An exciton in a square quantum well in a magnetic field

An electron and a hole with m_h/m_e = 1.5 lie between hard walls at z = 0 and 0.5. With p their relative momentum in the plane and r their distance, H = ½(p + A)² − 0.3∂²/∂z_e² − 0.2∂²/∂z_h² − 1/r, and A = 0.25(−y, x), in effective atomic units. In the continuum, enclose E, the lowest level with L_z = 0 that is even about the midplane, measured from 2π² + 0.25.

Bounds are rounded outwards (lower ones down, upper ones up), with the costs Δ rounded down, and θ and the lowest K up. Percentages come from the printed bounds, and the one after “at most” is rounded up.

With ρ the distance in the plane, 1/r ≤ 1/ρ, and dropping the diamagnetic term gives the two-dimensional level n = 1/2, E ≥ −2 − 0.25, the last term being B(L_z − 1)/2.

Subband n is sin(nπz/0.5). The next six pairs of electron and hole subbands of even parity, (2, 2), (1, 3), (3, 1), (2, 4), (3, 3) and (1, 5), cost 3, 16/5, 24/5, 39/5, 8 and 48/5 times 2π² more than the lowest, or at least Δ = 59.2, 63.1, 94.7, 153, 157 and 189. Hydrogen's ground state and the diamagnetic inequality give ⟨1/r⟩ ≤ √(2⟨K⟩) for the whole kinetic energy K. The ratio of that bound to K's excess over the threshold falls as K grows. So in the higher subbands it is greatest at their lowest K, about 79.3, where it's √158.6/59.2 ≤ θ = 0.22. So 0.78Δ is left after the attraction. Let V(ρ) be the elements of 1/r from the lowest subband, with V₁ the diagonal one. Keeping that subband alone, the planar well of depth V₁ bounds E from above. Completing a square with each higher subband's remaining cost gives the deeper well W = V₁ + ΣV²/(0.78Δ), which bounds it from below. The table shows three of the V. Its W sums five, unrounded, and charges the rest of the variance to the sixth Δ.
ρ | 1/ρ | V₁ | V to (2, 2) | V to (1, 3) | V to (3, 1) | variance of 1/r | W | 0.83/ρ + 0.34 + 0.03125ρ²
0.02 | 50.0 | 16.0 | 6.4 | −3.3 | −3.3 | 160 | 18.0 | 41.8
0.03 | 33.3 | 13.7 | 4.9 | −2.6 | −2.6 | 78 | 14.7 | 28.0
0.05 | 20.0 | 10.8 | 3.2 | −1.7 | −1.7 | 27 | 11.2 | 16.9
0.09 | 11.1 | 7.76 | 1.7 | −0.92 | −0.92 | 5.8 | 7.86 | 9.56
0.1 | 10.0 | 7.26 | 1.5 | −0.80 | −0.80 | 4.3 | 7.33 | 8.64
0.2 | 5.00 | 4.37 | 0.46 | −0.26 | −0.26 | 0.37 | 4.38 | 4.49
0.4 | 2.50 | 2.39 | 0.096 | −0.055 | −0.055 | 0.015 | 2.39 | 2.42
0.6 | 1.67 | 1.63 | 0.033 | −0.019 | −0.019 | 0.0018 | 1.63 | 1.73
1 | 1.00 | 0.992 | 0.0077 | −0.0045 | −0.0045 | 1.0e-4 | 0.992 | 1.20
2 | 0.500 | 0.499 | 0.0010 | −5.9e-4 | −5.9e-4 | 1.7e-6 | 0.499 | 0.880
The last column is proved to exceed W, so E ≥ −0.25 − 0.34 − 0.83²/(2·0.5²) ≥ −1.97. The mean squared separation along z is 0.25·(1/6 − 1/π²) ≈ 0.01634, so far out V₁ ≈ 1/ρ − 0.00817/ρ³.

Fine staircases put V₁'s level between −1.5466 and −1.5422, so E ≤ −1.5422. All the V² add up to the variance of 1/r in the lowest subband, so W's sum can stop after a few terms, with the remainder charged to the next Δ:
terms | next Δ | lower | gap/binding | seconds
0 | 59.2 | −1.5784 | 2.3% | 0.6
1 | 63.1 | −1.5769 | 2.3% | 0.6
2 | 94.7 | −1.5703 | 1.8% | 0.6
3 | 153 | −1.5660 | 1.5% | 0.6
5 | 189 | −1.5649 | 1.5% | 0.6
So one subband misses at most 1.5% of the binding energy, which is taken at the upper bound. The staircases' own error is 19% of the last gap.

The one-subband state has ⟨ρ⟩ ≈ 0.668 and ⟨V₁⟩ ≈ 2.30, and ⟨V²⟩/Δ is 0.39/59.2 ≈ 0.0066 for (2, 2), 0.11/63.1 ≈ 0.0017 for (1, 3), 0.11/94.7 ≈ 0.0012 for (3, 1), 0.039/153 ≈ 2.5e-4 for (2, 4) and 0.16/157 ≈ 0.0010 for (3, 3) (uncertified).

Scaling the width, with each E measured from its own subband:
width | θ | lower | upper | gap/binding
0.15 | 0.064 | −1.91591 | −1.91126 | 0.24%
0.3 | 0.13 | −1.7292 | −1.7182 | 0.64%
0.4 | 0.18 | −1.6385 | −1.6221 | 1.0%
0.5 | 0.22 | −1.5649 | −1.5422 | 1.5%
0.6 | 0.26 | −1.5042 | −1.4741 | 2.0%